Anticommutation bounds for the Ising–Dzyaloshinskii–Moriya model on a triangular antiprism

With Pauli matrices X, Y, Z on 6 sites, H is the sum of
3ZᵢZⱼ + XᵢYⱼ − YᵢXⱼ on i–j = 1–2, 1–3, 1–4, 1–5, 2–3, 2–5, 2–6, 3–4, 3–6, 4–5, 4–6, 5–6
Bound its lowest eigenvalue E₀.

Bounds, including those on the stars' eigenvalues, are rounded outwards (lower ones down, upper ones up). Percentages come from the printed bounds.

The 36 terms alone give E₀ ≥ −12×3 − 24×1 = −60. If strings P anticommute in pairs, (Σ cP)² = Σ c². Split H into such groups, and add up their minima:
  3Z₁Z₂ − Y₁X₃ + X₂Y₃ ≥ −√11
  X₁Y₂ + 3Z₂Z₃ + X₂Y₅ ≥ −√11
  −Y₁X₂ + 3Z₁Z₃ + X₁Y₅ ≥ −√11
  X₁Y₃ − Y₁X₄ + 3Z₃Z₄ ≥ −√11
  3Z₁Z₄ − Y₁X₅ + X₄Y₅ ≥ −√11
  X₁Y₄ + 3Z₄Z₅ + X₄Y₆ ≥ −√11
  3Z₁Z₅ − Y₄X₅ − Y₅X₆ ≥ −√11
  −Y₂X₃ − Y₃X₄ + 3Z₃Z₆ ≥ −√11
  3Z₂Z₅ − Y₂X₆ + X₅Y₆ ≥ −√11
  −Y₂X₅ + X₂Y₆ + 3Z₅Z₆ ≥ −√11
  3Z₂Z₆ + X₃Y₆ − Y₄X₆ ≥ −√11
  X₃Y₄ − Y₃X₆ + 3Z₄Z₆ ≥ −√11
So E₀ ≥ −12×√11 ≥ −39.800.

Or split H into stars, each with half of each of one site's bonds. Their lowest eigenvalues are at least −6.425 for {1…6}, so E₀ ≥ −38.55.

From above, take a stabilizer state with Z₁Z₃ = X₁Y₃ = Z₂Z₆ = X₂Y₆ = Z₄Z₅ = X₄Y₅ = −1. Then Y₁X₃ = Z₁Z₃·X₁Y₃ = +1, Y₂X₆ = Z₂Z₆·X₂Y₆ = +1 and Y₄X₅ = Z₄Z₅·X₄Y₅ = +1. The other 27 terms average 0, as each anticommutes with one of these (Z₁Z₂ with X₁Y₃, X₁Y₂ with Z₁Z₃, Y₁X₂ with Z₁Z₃, Z₁Z₄ with X₁Y₃, X₁Y₄ with Z₁Z₃, Y₁X₄ with Z₁Z₃, Z₁Z₅ with X₁Y₃, X₁Y₅ with Z₁Z₃, …). So E₀ ≤ −3×3 − 6×1 = −15.

Diagonalization certifies −21.23850 ≤ E₀ ≤ −21.23849. Relative to that upper bound, the groups are 87% off, the stars 82% and the stabilizer state 29%. A moment bound minimizes ⟨H⟩ requiring only ⟨O†O⟩ ≥ 0, for O in the span of 1 and:
  the 18 single Paulis (75 moments after symmetry): E₀ ≥ −36.753, 73% off
  the 36 terms, knowing only which anticommute (Lovász): E₀ ≥ −38.703, 82% off
  the terms, with their true products (294 moments): E₀ ≥ −22.817, 7.4% off
  + all strings on a site or bond (690 moments, 0.4 s): E₀ ≥ −21.254, 0.073% off
  + products of touching terms (930 moments, 4 s): E₀ ≥ −21.23850, <0.001% off
  + products of any two terms (1053 moments, 49 s): E₀ ≥ −21.23850, <0.001% off

Uncertified means of each type of term:
term | Lovász | last relaxation | a ground state
ZZ | −0.930 | −0.298 | −0.298
XY | −0.217 | −0.438 | −0.438
YX | 0.217 | 0.438 | 0.438